A dilute two-dimensional Bose gas with a hard core and four repulsive steps

Spinless bosons fill the plane, with ħ = mass = 1 and a pair potential v(r) that is infinite for r < 0.1, 100 up to r = 0.3, 25 up to r = 0.7, 2.25 up to r = 0.8, 1 up to r = 1 and 0 beyond. We bound the ground-state energy per particle, e, in the thermodynamic limit, at the densities n = 0.001, n = 2×10⁻⁹, n = 5×10⁻¹⁹ and n = 10⁻⁴³.

Bounds on e are rounded outwards (lower ones down, upper ones up), and the gaps between them come from the printed numbers. Each k² is rounded down.

Solve ∇²f = vf outwards, with I₀(κr) and K₀(κr), κ = √v: κ = 10 gives f′/f = 8.530 at r = 0.3, κ = 5 gives f′/f = 4.281 at r = 0.7, κ = 1.5 gives f′/f = 2.833 at r = 0.8 and κ = 1 gives f′/f = 1.634 at r = 1. Matching ln(r/a) gives the scattering length a = exp(−1/1.634) = 0.5423. Energies marked * are in units of the dilute limit, 2πn/|ln na²|.

Dyson's lemma. If −∇²f + vf = k²f has f > 0 and f′ ≥ 0 up to R, then integrating along rays in the other particles' Voronoi cells gives H ≥ k²X/2, where X counts the particles with a neighbour within R. The others form a packing, so their share is at most 2/(√3 nR²) (Thue), and e ≥ k²(1 − share)/2.

From above, take such an f with f′(b) just above 0, scaled to 1 from b on. Its product over pairs has e = (n/2)∫g(v − ½∇²ln f) (Jackson–Feenberg). The bracket is nonnegative, and as f ≤ 1 the pair distribution obeys g ≤ f²/(1 − h)², with h = n∫(1 − f²). So e ≤ e₂/(1 − h)², where e₂ = (n/2)∫(f′² + vf²).

Quantity | n = 0.001 | n = 2×10⁻⁹ | n = 5×10⁻¹⁹ | n = 10⁻⁴³
na² | 0.000294 | 5.88×10⁻¹⁰ | 1.47×10⁻¹⁹ | 2.94×10⁻⁴⁴
R | 46 | 34000 | 2.1×10⁹ | 4.7×10²¹
k² | 0.000253 | 1.67×10⁻¹⁰ | 2.12×10⁻²⁰ | 1.81×10⁻⁴⁵
packed share | 0.546 | 0.4994 | 0.524 | 0.5227
e* ≥ | 0.0743 | 0.0706 | 0.0696 | 0.0689
b | 15 | 10000 | 6×10⁸ | 1.5×10²¹
h | 0.11096 | 0.0327 | 0.0138 | 0.00723
e₂* | 1.30437 | 1.1084 | 1.0534 | 1.02017
e* ≤ | 1.6503 | 1.1847 | 1.0831 | 1.0351

Cells (Lieb–Yngvason). In Neumann cells of side ℓ, keep a share η of the kinetic energy, with gap Δ = ηπ²/(2ℓ²), and turn the rest into UX, with U = (1 − η)k²/2. In the constant state |0⟩ of p particles, let q be the chance that a pair is within R, and q₀ ≤ 1 its value without walls. Then ⟨X⟩ ≥ x = p(q/q₀)(1 − (1 − q₀)^(p−1)), and counting pairs gives ⟨X²⟩/⟨X⟩ ≤ w = min(p, p(p − 1)q[2 + (p − 2)(4q₀ + (p − 3)q)]/x). Since X ≥ X|0⟩⟨0|X/⟨X⟩, the cell's energy Eₚ is at least the smaller root of E² − (Δ + Uw)E + ΔUx, and E₁ = 0. If Eₚ ≥ μp − c up to a p at which Eₚ ≥ μp, superadditivity extends that to all p, and e ≥ μ − c/(nℓ²). The tables show a few p, and their x, w and Eₚ* use unrounded inputs.

n = 0.001: ℓ = 44, R = 16, k² = 0.0029 and η = 0.62 give Δ* = 2.05, U* = 0.713 and q = 0.2959. Take μ* = 0.2032.
p | 2 | 3 | 4
x | 0.5919 | 1.407 | 2.280
w | 2.000 | 3.000 | 4.000
Eₚ* | 0.2696 | 0.5672 | 0.8145
Eₚ* − μ*p | −0.1368 | −0.0424 | 0.0017
The worst of all p ≤ 4 is p = 1, so e* ≥ 0.2032 − 0.2032/1.936, which certifies 0.0982.

n = 2×10⁻⁹: ℓ = 33000, R = 10000, k² = 2.2×10⁻⁹ and η = 0.51 give Δ* = 3.91, U* = 0.912 and q = 0.2185. Take μ* = 0.2875.
p | 2 | 4 | 6
x | 0.4370 | 1.938 | 3.716
w | 2.000 | 4.000 | 6.000
Eₚ* | 0.2859 | 1.064 | 1.731
Eₚ* − μ*p | −0.2891 | −0.086 | 0.006
The worst of all p ≤ 6 is p = 2, so e* ≥ 0.2875 − 0.2891/2.178, which certifies 0.154.

n = 5×10⁻¹⁹: ℓ = 2×10⁹, R = 6.5×10⁸, k² = 2.34×10⁻¹⁹ and η = 0.34 give Δ* = 5.79, U* = 1.07 and q = 0.2459. Take μ* = 0.4058.
p | 2 | 4 | 6
x | 0.4917 | 2.080 | 3.854
w | 2.000 | 4.000 | 6.000
Eₚ* | 0.4036 | 1.501 | 2.440
Eₚ* − μ*p | −0.408 | −0.1222 | 0.0052
The worst of all p ≤ 6 is p = 2, so e* ≥ 0.4058 − 0.408/2, which certifies 0.201.

n = 10⁻⁴³: ℓ = 5.2×10²¹, R = 1.3×10²¹, k² = 2.44×10⁻⁴⁴ and η = 0.36 give Δ* = 10.5, U* = 1.25 and q = 0.1566. Take μ* = 0.4993.
p | 2 | 6 | 9
x | 0.3133 | 3.182 | 5.930
w | 2.000 | 6.000 | 9.000
Eₚ* | 0.3233 | 2.728 | 4.505
Eₚ* − μ*p | −0.6753 | −0.2678 | 0.0113
The worst of all p ≤ 9 is p = 2, so e* ≥ 0.4993 − 0.6753/2.704, which certifies 0.249.

Result | n = 0.001 | n = 2×10⁻⁹ | n = 5×10⁻¹⁹ | n = 10⁻⁴³
e* ≥, cells reoptimized for Temple's Ux(Δ − Uw)/(Δ − Ux) | 0.0788 | 0.119 | 0.171 | 0.230
best gap/upper bound | 94% | 87% | 81% | 76%